Raising a lower bound with T1 and T2 operators, a few at a time: one B–H σ bond and one B–N π bond of iminoborane with its B–H3 bond stretched to 1.35 Å

Iminoborane (BH₂N, SMILES B=N), with its B–H3 bond stretched from 1.14 to 1.35 Å. Bond lengths in Å: B–N 1.24. We keep 4 electrons in 4 atom-centred combinations of RHF/6-31G orbitals, and freeze the other 10. They are 1 = sp(B→H3), 2 = s(H3), 3 = p(B), 4 = p(N).

Let a_p and b_p remove an up and a down electron from orbital p, and E_pq = a_p†a_q + b_p†b_q. Then H = Σ h_pq E_pq + ½ Σ (pq|rs) (E_pq E_rs − δ_qr E_ps) is defined by these rounded integrals, with h_pq = h_qp and (pq|rs) = (qp|rs) = (rs|pq). Any others are set to zero. That can drop small repulsion integrals, apart from their mean field, which we add to h. With that and the rounding, this H is only a model of the active space. Energies are in millihartree.
h11 = −1460, h22 = −1268, h33 = −1307, h44 = −1398, h12 = −317, h34 = −142
(11|11) = 655, (11|22) = 438, (11|33) = 497, (11|44) = 284, (22|22) = 822, (22|33) = 318, (22|44) = 194, (33|33) = 498, (33|44) = 335, (44|44) = 725
(12|12) = 9, (13|13) = 72, (14|14) = 2, (23|23) = 3, (34|34) = 6
(11|12) = −4, (11|34) = −12, (22|12) = −14, (22|34) = −10, (33|12) = −9, (44|12) = −6, (44|34) = −14
(13|14) = −9, (13|23) = 3

E₀ is the lowest energy of this finite-basis H for N↑ = 2 up and N↓ = 2 down electrons. Write u_p = a_p†a_p and d_p = b_p†b_p for the occupations. ⟨H⟩ is linear in the moments, the expectation values of normal-ordered products, which make up the reduced density matrices (RDMs). As H is real, we can take the state to be real, so that a product and its adjoint have the same moment. We also average every state over exchanging up and down, so that ⟨d1⟩ = ⟨u1⟩ and so on. Minimizing ⟨H⟩ over all values of the moments that meet a chosen set of necessary conditions is a semidefinite program, and gives a lower bound (the variational 2-RDM method, or bootstrap).

The N-representability conditions that we impose are:
- Sum rules: ⟨(N↑ − 2)X⟩ = ⟨(N↓ − 2)X⟩ = 0, where X is 1, a_p†a_q or b_p†b_q.
- The square O†O has ⟨O†O⟩ ≥ 0 for every real combination O of the operators in a chosen basis, so that their moment matrix ⟨A†B⟩ is positive semidefinite. It has a block for each way of changing N↑ and N↓, up to exchanging them: a†a (with b†b and 1), a†b, aa, ba, a†a†, a†b†, a and a†. Complete blocks give the P (pair), Q (hole pair) and G (particle–hole) conditions.

For a cubic operator O, the three-body terms cancel in the anticommutator {O†, O} = O†O + OO†, which we take as its square. So ⟨{O†, O}⟩ ≥ 0 is one more condition on the same moments (Erdahl). Cubic operators in the basis get blocks of their own, with entries ⟨{A†, B}⟩. The blocks are a†aa (with b†ba) and b†aa, which if complete give the T2 condition, and aaa and baa, which give T1.

This H is small enough to diagonalize, so we do that first. To make a trial state, we take the main kets of the exact lowest state, and optimize and round their amplitudes. This trial state, which we don't normalize, gives an upper bound. In its kets, pq creates the singlet pair a_p†b_q† + a_q†b_p†, and pp creates a_p†b_p†.
ψ = 200|12 44⟩ + 176|11 44⟩ + 166|12 34⟩ + 148|22 44⟩ + 135|11 34⟩ + 124|22 34⟩ + 61|12 33⟩ + 50|22 33⟩ + 49|11 33⟩ − 12|33 44⟩ + 11|13 24⟩
Its energy is U ≈ −4220.811, and its correlation energy, counted from the determinant of its most occupied natural orbitals, is 36. The orbitals hold 1.05, 0.95, 0.62 and 1.38 electrons. By the gap we mean U minus the lower bound, and by a gain or loss a rise or fall of the lower bound. We also use E₀ to judge our progress and decide when to stop.

We start with every linear and quadratic operator in the basis. The bound is then −4222.621.

At each step we look for single operators or small groups that would rule out the current minimizer, and shortlist them, mainly by cheap estimates that use ψ. We try each candidate by solving again, and keep the one that raises the bound most per operator. Those that we show or work through are picked afterwards: the winner, and a sample that favours large gains and violations. Choices are made before rounding, and ties or very near ties are broken arbitrarily. Gains, losses and computed bounds follow from the rounded gaps, so a very small gain or loss shows as zero. Moments, matrix entries, weights and other diagnostics are each rounded from unrounded values, so they can disagree in the last digits, or show as zero when small. Numbers are computed in floating point unless they are called proved. Proved bounds are rounded outwards, and the windows between them come from the printed numbers, as do percentages. By the minimizer we mean the optimal moments, taken near their analytic centre if they aren't unique.

The dual solution is a certificate: it writes ⟨H⟩ as the bound plus nonnegative terms, such as weighted squares. A term's slack is its value in ψ, so the slacks add up to the gap and show where the bound, or ψ, falls short. In a tight certificate, an operator's square can therefore have a large weight only if the operator nearly annihilates ψ. A certificate's split into squares isn't unique, so squares that we quote in different places can come from different splits. If a square averages to −v at the minimizer, forcing it up to zero should raise the bound by about kv²/2, where k is its stiffness. A new operator often gains more than that, since it allows other squares too. One extra solve gives the stiffness of every square: 1/k = gᵀ(∇²Φ)⁻¹g, where g is the gradient of that average with respect to the independent moments, and Φ = −μ Σ log det is the interior-point solver's barrier, summed over the blocks and scalar inequalities, at the central path's point with μ = gap/200.

Step 1. The gap is 1.810. We try 22 candidates, and show 7.
Slack in each block or other part of the certificate, leaving out any that rounds to zero: a†a 1.09, a†b 0.23, aa 0.03, ba 0.32, a†a† 0.03, a†b† 0.11.
Terms with most slack, taking at most one from each block: the square of a3†a1 + b3†b1 − 0.94 a2†a4 − 0.94 b2†b4 + … with weight 19 has 0.68.
(a) The minimizer has ⟨u2d3⟩ = 0.161 (0.156 in ψ). For A = b2†a4a3 and B = b3†a4a1,
⟨{A†, A}⟩ = ⟨u2⟩ − ⟨u2d3⟩ − ⟨u2d4⟩ + ⟨u3u4⟩ = −0.00001
⟨{A†, B}⟩ = −⟨a1†b2†b3a3⟩ = 0.0122, ⟨{B†, B}⟩ = ⟨u3⟩ + ⟨u1u4⟩ − ⟨u1d3⟩ − ⟨u3d4⟩ = 0.24
So O = A − 0.05B has ⟨{O†, O}⟩ = −0.00063, against 0.00031 in ψ.
Adding b2†a4a3 and b3†a4a1 would give the enlarged matrix the lowest eigenvalue −0.00062, whose eigenvector's square has stiffness 2800000, which suggests a gain of 0.54. They gain 0.476, and separately they gain 0.003 and 0.000.
(b) The minimizer has ⟨u2u3⟩ = 0.1456 (0.1444 in ψ) and ⟨u3u4⟩ = 0.0002 (0.0008 in ψ). For A = a2†a4a3, B = b2†b4a3 and C = b3†b1a4,
⟨{A†, A}⟩ = ⟨u2⟩ − ⟨u2u3⟩ − ⟨u2u4⟩ + ⟨u3u4⟩ = 0.0002
⟨{A†, B}⟩ = ⟨a2†b4†b2a4⟩ = −0.015, ⟨{B†, B}⟩ = ⟨u2⟩ − ⟨u2u4⟩ − ⟨u2d3⟩ + ⟨u3d4⟩ = 0.26
⟨{A†, C}⟩ = −⟨a1†b2†b3a3⟩ = 0.012, ⟨{B†, C}⟩ = 0, ⟨{C†, C}⟩ = ⟨u3⟩ − ⟨u1u3⟩ + ⟨u1d4⟩ − ⟨u3d4⟩ = 0.25
So O = A + 0.06B − 0.05C has ⟨{O†, O}⟩ = −0.0012, against 0.00071 in ψ.
Adding a2†a4a3, b2†b4a3 and b3†b1a4 would give eigenvalue −0.0013 and stiffness 700000, so we expect 0.59. They gain 0.476, though none of them helps alone.
Gains from other candidates: a3†a2a1, b1†b3a1 and b3†b1a2 → 0.439; b4†a2a1 → 0.024; b1a2a1 and b3a3a1 → 0.303; b2a2a1 and b3a3a2 → 0.476; b4a4a3 → 0.024.
We keep b2†a4a3 and b3†a4a1.

Step 2. The gap is 1.334. We try 22 candidates, and show 8.
(a) The minimizer has ⟨u1d2⟩ = 0.3038 (0.3016 in ψ) and ⟨u2d3⟩ = 0.1585 (0.1559 in ψ). For A = b1†a2a1, B = b2†a4a3 and C = b3†a4a1,
⟨{A†, A}⟩ = ⟨u1⟩ + ⟨u1u2⟩ − ⟨u1d1⟩ − ⟨u1d2⟩ = 0.00021
⟨{A†, B}⟩ = 0, ⟨{B†, B}⟩ = ⟨u2⟩ − ⟨u2d3⟩ − ⟨u2d4⟩ + ⟨u3u4⟩ = 0.0004
⟨{A†, C}⟩ = −⟨a1†b4†b2a3⟩ = −0.0085, ⟨{B†, C}⟩ = −⟨a1†b2†b3a3⟩ = 0.0104, ⟨{C†, C}⟩ = ⟨u3⟩ + ⟨u1u4⟩ − ⟨u1d3⟩ − ⟨u3d4⟩ = 0.24
So O = A − 0.9B + 0.07C has ⟨{O†, O}⟩ = −0.00079, against 0.00027 in ψ.
Adding b1†a2a1 would give eigenvalue −0.00040 and stiffness 3000000, so we expect 0.24. It gains 0.391.
(b) The minimizer has ⟨u1d2⟩ = 0.3038 (0.3016 in ψ) and ⟨a2†b4†b2a4⟩ = −0.0126 (−0.0108 in ψ; coefficient 0 in ⟨H⟩). For A = b2†a2a1, B = b4†a4a1, C = b4†a3a2 and D = b3†a4a1,
⟨{A†, A}⟩ = ⟨u2⟩ + ⟨u1u2⟩ − ⟨u1d2⟩ − ⟨u2d2⟩ = 0.0001
⟨{A†, B}⟩ = −⟨a2†b4†b2a4⟩ = 0.0126, ⟨{B†, B}⟩ = ⟨u4⟩ + ⟨u1u4⟩ − ⟨u1d4⟩ − ⟨u4d4⟩ = 0.2592
⟨{A†, C}⟩ = ⟨a1†b4†b2a3⟩ = 0.0085, ⟨{B†, C}⟩ = ⟨a1†a4†a3a2⟩ = 0.2177, ⟨{C†, C}⟩ = ⟨u4⟩ + ⟨u2u3⟩ − ⟨u2d4⟩ − ⟨u3d4⟩ = 0.244
⟨{A†, D}⟩ = −⟨a2†b3†b2a4⟩ = −0.0054, ⟨{B†, D}⟩ = ⟨a3†a4⟩ − ⟨d1a3†a4⟩ − ⟨d4a3†a4⟩ = −0.1232, ⟨{C†, D}⟩ = 0, ⟨{D†, D}⟩ = ⟨u3⟩ + ⟨u1u4⟩ − ⟨u1d3⟩ − ⟨u3d4⟩ = 0.244
So O = A − 0.4B + 0.3C − 0.2D has ⟨{O†, O}⟩ = −0.0015, against 0.00039 in ψ.
Adding b2†a2a1, b4†a4a1 and b4†a3a2 would give eigenvalue −0.0016 and stiffness 680000, so we expect 0.87. They gain 0.656, and separately they gain 0.004, 0.036 and 0.024.
Gains from other candidates: b2†a2a1 → 0.004; b2†a2a1 and b3†a3a2 → 0.297; b3†a3a1 → 0.033; b3†a3a2 → 0.076; b4†a3a1 → 0.025; b4†a4a1 → 0.036.
We keep b1†a2a1, which takes two electrons from sp(B→H3) and s(H3) and puts one into sp(B→H3). The new certificate has b1†a2a1 in the square of b2†a4a3 − 0.78 b1†a2a1 − 0.06 b3†a4a1, with weight 846.

Step 3. The gap is 0.943. We try 22 candidates, and show 7.
Slack by part: a†a 0.54, a†b 0.06, aa 0.01, ba 0.08, a†a† 0.01, a†b† 0.11, b†aa 0.13.
Terms with most slack: the square of a3†a1 + b3†b1 − 0.87 a2†a4 − 0.87 b2†b4 + … with weight 10 has 0.37; the square of b2†a4a3 − 0.78 b1†a2a1 − 0.06 b3†a4a1 with weight 846 has 0.13.
(a) The minimizer has ⟨a1†b2†b4a3⟩ = 0.011 (0.006 in ψ; coefficient 0 in ⟨H⟩). For A = b1†a4a3, B = b3†a4a1, C = b3†a3a2 and D = b4†a4a1,
⟨{A†, A}⟩ = ⟨u1⟩ − ⟨u1d3⟩ − ⟨u1d4⟩ + ⟨u3u4⟩ = 0.00012
⟨{A†, B}⟩ = −⟨a1†b1†b3a3⟩ = 0.0089, ⟨{B†, B}⟩ = ⟨u3⟩ + ⟨u1u4⟩ − ⟨u1d3⟩ − ⟨u3d4⟩ = 0.2441
⟨{A†, C}⟩ = ⟨a1†b2†b4a3⟩ = 0.0107, ⟨{B†, C}⟩ = ⟨a1†a4†a3a2⟩ = 0.2174, ⟨{C†, C}⟩ = ⟨u3⟩ + ⟨u2u3⟩ − ⟨u2d3⟩ − ⟨u3d3⟩ = 0.2591
⟨{A†, D}⟩ = −⟨a1†b1†b4a3⟩ = −0.0039, ⟨{B†, D}⟩ = ⟨a3†a4⟩ − ⟨d1a3†a4⟩ − ⟨d4a3†a4⟩ = −0.1229, ⟨{C†, D}⟩ = 0, ⟨{D†, D}⟩ = ⟨u4⟩ + ⟨u1u4⟩ − ⟨u1d4⟩ − ⟨u4d4⟩ = 0.259
So O = A + 0.36B − 0.34C + 0.2D has ⟨{O†, O}⟩ = −0.0013, against 0.00053 in ψ.
Adding b1†a4a3, b3†a3a2 and b4†a4a1 would give eigenvalue −0.0018 and stiffness 790000, so we expect 1.3, except that a gain can't exceed the gap. They gain 0.629, and separately they gain 0.112, 0.008 and 0.035.
(b) The minimizer has ⟨u2d3⟩ = 0.1584 (0.1559 in ψ). For A = b1†a4a3, B = b2†a4a3 and C = b3†a4a1,
⟨{A†, A}⟩ = ⟨u1⟩ − ⟨u1d3⟩ − ⟨u1d4⟩ + ⟨u3u4⟩ = 0.00012
⟨{A†, B}⟩ = ⟨a1†a2⟩ − ⟨d3a1†a2⟩ − ⟨d4a1†a2⟩ = −0.00002, ⟨{B†, B}⟩ = ⟨u2⟩ − ⟨u2d3⟩ − ⟨u2d4⟩ + ⟨u3u4⟩ = 0.0005
⟨{A†, C}⟩ = −⟨a1†b1†b3a3⟩ = 0.0089, ⟨{B†, C}⟩ = −⟨a1†b2†b3a3⟩ = 0.008, ⟨{C†, C}⟩ = ⟨u3⟩ + ⟨u1u4⟩ − ⟨u1d3⟩ − ⟨u3d4⟩ = 0.24
So O = A + 0.5B − 0.05C has ⟨{O†, O}⟩ = −0.00047, against 0.00013 in ψ.
Adding b1†a4a3 would give eigenvalue −0.00040 and stiffness 1200000, so we expect 0.10. It gains 0.112.
Gains from other candidates: b1†a4a3, b3†a3a1 and b3†a3a2 → 0.617; b3†a3a1 → 0.028; b3†a3a1 and b3†a3a2 → 0.416; b3†a3a2 and b4†a4a1 → 0.410; b1a2a1, b3a4a1 and b4a4a2 → 0.158.
We keep b1†a4a3, b3†a3a2 and b4†a4a1. To see why b3†a4a1 and b3†a3a2 go together, note that b3†a4a1|11 44⟩ = b3†a3a2|12 34⟩. These kets have amplitudes 176 and 166 in ψ, so they cancel in b3†a4a1 − 1.1 b3†a3a2. Its square averages to 0.083 in ψ, against 0.24 for b3†a4a1 alone. The new certificate has b3†a3a2 in the square of b1†a2a1 − 0.58 b1†a4a3 + 0.35 b3†a3a2 − 0.34 b3†a4a1 + …, with weight 315.

Step 4. The gap is 0.314. We try 22 candidates, and show 9.
Slack by part: a†a 0.081, a†b 0.017, ba 0.016, a†b† 0.062, b†aa 0.138.
(a) The minimizer has ⟨u2d3⟩ = 0.1573 (0.1559 in ψ). For A = b3†a3a2, B = b4†a4a2 and C = b2†a4a3,
⟨{A†, A}⟩ = ⟨u3⟩ + ⟨u2u3⟩ − ⟨u2d3⟩ − ⟨u3d3⟩ = 0.25798
⟨{A†, B}⟩ = −⟨a3†b4†b3a4⟩ = −0.26984, ⟨{B†, B}⟩ = ⟨u4⟩ + ⟨u2u4⟩ − ⟨u2d4⟩ − ⟨u4d4⟩ = 0.28221
⟨{A†, C}⟩ = ⟨a2†b2†b4a3⟩ = 0.00616, ⟨{B†, C}⟩ = −⟨a2†b2†b4a3⟩ = −0.00616, ⟨{C†, C}⟩ = ⟨u2⟩ − ⟨u2d3⟩ − ⟨u2d4⟩ + ⟨u3u4⟩ = 0.00058
So O = A + 0.94B − 0.5C has ⟨{O†, O}⟩ = −0.00018, against 0.00022 in ψ.
Adding b4†a4a2 would give eigenvalue −0.00045 and stiffness 350000, so we expect 0.035. It gains 0.058.
(b) The minimizer has ⟨a1†b2†b4a3⟩ = 0.0078 (0.0059 in ψ; coefficient 0 in ⟨H⟩). For A = b1†a4a3, B = b3†a3a2, C = b3†a4a1 and D = b4†a3a2,
⟨{A†, A}⟩ = ⟨u1⟩ − ⟨u1d3⟩ − ⟨u1d4⟩ + ⟨u3u4⟩ = 0.00054
⟨{A†, B}⟩ = ⟨a1†b2†b4a3⟩ = 0.00780, ⟨{B†, B}⟩ = ⟨u3⟩ + ⟨u2u3⟩ − ⟨u2d3⟩ − ⟨u3d3⟩ = 0.2580
⟨{A†, C}⟩ = −⟨a1†b1†b3a3⟩ = 0.00888, ⟨{B†, C}⟩ = ⟨a1†a4†a3a2⟩ = 0.2161, ⟨{C†, C}⟩ = ⟨u3⟩ + ⟨u1u4⟩ − ⟨u1d3⟩ − ⟨u3d4⟩ = 0.2450
⟨{A†, D}⟩ = ⟨a1†b2†b4a4⟩ = −0.00299, ⟨{B†, D}⟩ = ⟨a3†a4⟩ − ⟨d2a3†a4⟩ − ⟨d3a3†a4⟩ = 0.1233, ⟨{C†, D}⟩ = 0, ⟨{D†, D}⟩ = ⟨u4⟩ + ⟨u2u3⟩ − ⟨u2d4⟩ − ⟨u3d4⟩ = 0.2447
So O = A − 0.26B + 0.2C + 0.14D has ⟨{O†, O}⟩ = −0.00021, against 0.000037 in ψ.
Adding b4†a3a2 would give eigenvalue −0.00045 and stiffness 1500000, so we expect 0.15. It gains 0.161.
Gains from other candidates: b1†a4a1 and b2†a4a2 → 0.009; b2†a2a1 → 0.134; b2†a3a1, b2†a4a2 and b4†a2a1 → 0.039; b2†a4a1, b2†a3a2 and b4†a2a1 → 0.027; b3†a4a2 → 0.132; b1a3a1, b2a4a1 and b4a4a3 → 0.030; b2a3a1 and b1a3a2 → 0.009.
We keep b4†a3a2, which takes two electrons from s(H3) and p(B) and puts one into p(N).

Step 5. The gap is 0.153. We try 15 candidates, and show 9.
Slack by part: a†a 0.066, a†b 0.011, ba 0.029, a†b† 0.043, b†aa 0.004.
Terms with most slack: the square of u1 + d1 + 0.68 u3 − 1.76 + … with weight 176 has 0.026; the square of a3†b4† − a4†b3† + 0.7 a1†b2† − 0.7 a2†b1† with weight 48 has 0.020; the square of b3a1 + b1a3 − 0.95 b3a2 − 0.95 b2a3 + … with weight 11 has 0.014.
(a) The minimizer has ⟨u2d3⟩ = 0.1579 (0.1559 in ψ). For A = b3†a3a2, B = b4†a4a2, C = b3†a4a1 and D = b4†a4a1,
⟨{A†, A}⟩ = ⟨u3⟩ + ⟨u2u3⟩ − ⟨u2d3⟩ − ⟨u3d3⟩ = 0.25709
⟨{A†, B}⟩ = −⟨a3†b4†b3a4⟩ = −0.269912, ⟨{B†, B}⟩ = ⟨u4⟩ + ⟨u2u4⟩ − ⟨u2d4⟩ − ⟨u4d4⟩ = 0.28362
⟨{A†, C}⟩ = ⟨a1†a4†a3a2⟩ = 0.21510, ⟨{B†, C}⟩ = −⟨a1†b4†b3a2⟩ = −0.22434, ⟨{C†, C}⟩ = ⟨u3⟩ + ⟨u1u4⟩ − ⟨u1d3⟩ − ⟨u3d4⟩ = 0.2443
⟨{A†, D}⟩ = 0, ⟨{B†, D}⟩ = ⟨u4a1†a2⟩ − ⟨d4a1†a2⟩ = 0.00051, ⟨{C†, D}⟩ = ⟨a3†a4⟩ − ⟨d1a3†a4⟩ − ⟨d4a3†a4⟩ = −0.1229, ⟨{D†, D}⟩ = ⟨u4⟩ + ⟨u1u4⟩ − ⟨u1d4⟩ − ⟨u4d4⟩ = 0.257
So O = A + 0.8B − 0.2C − 0.1D has ⟨{O†, O}⟩ = −0.00016, against 0.000003 in ψ.
Adding b4†a4a2 would give eigenvalue −0.00021 and stiffness 1200000, so we expect 0.026. It gains 0.036.
(b) The minimizer has ⟨u1u4⟩ = 0.3568 (0.3583 in ψ). For A = b3†a4a3, B = b1†a4a1 and C = b2†a4a2,
⟨{A†, A}⟩ = ⟨u3⟩ + ⟨u3u4⟩ − ⟨u3d3⟩ − ⟨u3d4⟩ = 0.00050
⟨{A†, B}⟩ = −⟨a1†b3†b1a3⟩ = 0.01067, ⟨{B†, B}⟩ = ⟨u1⟩ + ⟨u1u4⟩ − ⟨u1d1⟩ − ⟨u1d4⟩ = 0.28910
⟨{A†, C}⟩ = −⟨a2†b3†b2a3⟩ = −0.01137, ⟨{B†, C}⟩ = −⟨a1†b2†b1a2⟩ = −0.30187, ⟨{C†, C}⟩ = ⟨u2⟩ + ⟨u2u4⟩ − ⟨u2d2⟩ − ⟨u2d4⟩ = 0.31538
So O = A + 0.8B + 0.8C has ⟨{O†, O}⟩ = −0.00015, against 0.000031 in ψ.
Adding b1†a4a1, b2†a4a2 and b3†a4a3 would give eigenvalue −0.000071 and stiffness 1500000, so we expect 0.004. They gain 0.004, though none of them helps alone.
Gains from other candidates: b1†a3a1, b2†a3a2 and b4†a2a1 → 0.005; b2†a2a1 → 0.009; b3†a3a1 → 0.030; b3†a4a2 → 0.021; b4†a3a1 → 0.012; b1a2a1, b4a3a1 and b3a4a1 → 0.006; b3a2a1, b2a3a1 and b1a3a2 → 0.004.
We keep b4†a4a2, which takes two electrons from s(H3) and p(N) and puts one into p(N). Note that (b3†a3a2)†|12 34⟩ = −(b4†a4a2)†|12 34⟩ and (b3†a3a2)†|13 24⟩ = (b4†a4a2)†|12 34⟩. In ψ, |12 34⟩ and |13 24⟩ have amplitudes 166 and 11, so they cancel in the adjoint of b3†a3a2 + 0.93 b4†a4a2. Its square averages to 0.0005 in ψ, against 0.26 for b3†a3a2 alone. The new certificate has b4†a4a2 in the square of b1†a4a3 + 0.75 b3†a3a2 + 0.74 b1†a2a1 + 0.54 b4†a4a2 − 0.15 b4†a4a1 + …, with weight 128, and its cross terms with b4†a4a2 supply −21 of the coefficient −24 of ⟨u4a1†a2⟩ in ⟨H⟩.

Step 6. The gap is 0.117. We try 14 candidates.
As a check, we then solve for each operator not yet in block b†aa, with these gains: b1†a3a1 → 0.000; b1†a4a1 → 0.000; b1†a3a2 → 0.000; b1†a4a2 → 0.000; b2†a2a1 → 0.013; b2†a3a1 → 0.000; b2†a4a1 → 0.000; b2†a3a2 → 0.000; b2†a4a2 → 0.000; b3†a2a1 → 0.000; b3†a3a1 → 0.007; b3†a4a2 → 0.011; b3†a4a3 → 0.000; b4†a2a1 → 0.000; b4†a3a1 → 0.008; b4†a4a3 → 0.000.
The best of these is also the best of our candidates. We keep b2†a2a1, which takes two electrons from sp(B→H3) and s(H3) and puts one into s(H3). The new certificate has b2†a2a1 in the square of b1†a4a3 − 0.52 b2†a2a1 + 0.46 b2†a4a3 − 0.44 b1†a2a1 + …, with weight 366.

With 9 operators added, the bound is −4220.915 and the gap is 0.104. We stop here, because little is left to gain in this way.

To judge what completing one block would gain, we can add up kv²/2 over the negative eigenvectors that it would have at the last minimizer:
block | lowest eigenvalue | Σ kv²/2 | gain
a†aa | −0.00049 | 0.27 | 0.092
b†aa | −0.00042 | 0.069 | 0.064
aaa | 0 | 0 | 0.000
baa | −0.00042 | 0.069 | 0.064
Completing every cubic block would leave a gap of 0.012.

To see which of the first 5 choices still matter, we take each out of the final basis in turn:
operators | gain when added | loss if removed now
b2†a4a3, b3†a4a1 | 0.476 | 0.640
b1†a2a1 | 0.391 | 0.117
b1†a4a3, b3†a3a2, b4†a4a1 | 0.629 | 0.684
b4†a3a2 | 0.161 | 0.048
b4†a4a2 | 0.036 | 0.040

The sum-of-squares certificate for the conditions that we chose, rounded to rational numbers and verified in exact arithmetic, proves E₀ ≥ −4220.915. These are some of its main squares:
weight | operator | slack
254 | d1 + 0.71 u1 − 0.6 b1†b2 − 1.21 + … | 0.021
185 | u2 + 0.68 a1†a2 − 0.63 a2†a1 − 1.04 + … | 0.014
595 | b2†a4a3 + 0.33 b1†a4a3 − 0.3 b1†a2a1 − 0.15 b2†a2a1 + … | 0.002
514 | b1†a4a3 + 0.32 b1†a2a1 − 0.32 b2†a2a1 + 0.17 b4†a4a2 + … | 0.001
341 | b1†a2a1 + 0.32 b2†a2a1 + 0.29 b3†a3a2 − 0.25 b3†a4a1 + … | 0.001
40 | b3†a3a2 + 0.79 b4†a4a2 − 0.19 b3†a4a1 − 0.07 b4†a4a1 + … | <0.0001
The operator d1 − b1†b2 takes an electron from the antibonding combination of sp(B→H3) and s(H3), φ1 − φ2 (where φ_p is orbital p), which holds only 0.012 down electrons. So its square averages to only 0.025 in ψ, against 0.52 for d1 alone.
The operator u2 − a2†a1 takes an electron from the antibonding combination of s(H3) and sp(B→H3), φ2 − φ1, which holds only 0.012 up electrons. So its square averages to only 0.025 in ψ, against 0.48 for u2 alone.

With the trial state, we have proved −4220.915 ≤ E₀ ≤ −4220.810, a window of 0.105, or 0.29% of ψ's correlation energy. Our earlier diagonalization gave E₀ ≈ −4220.822, so the lower bound is off by 0.093 and the upper by 0.012.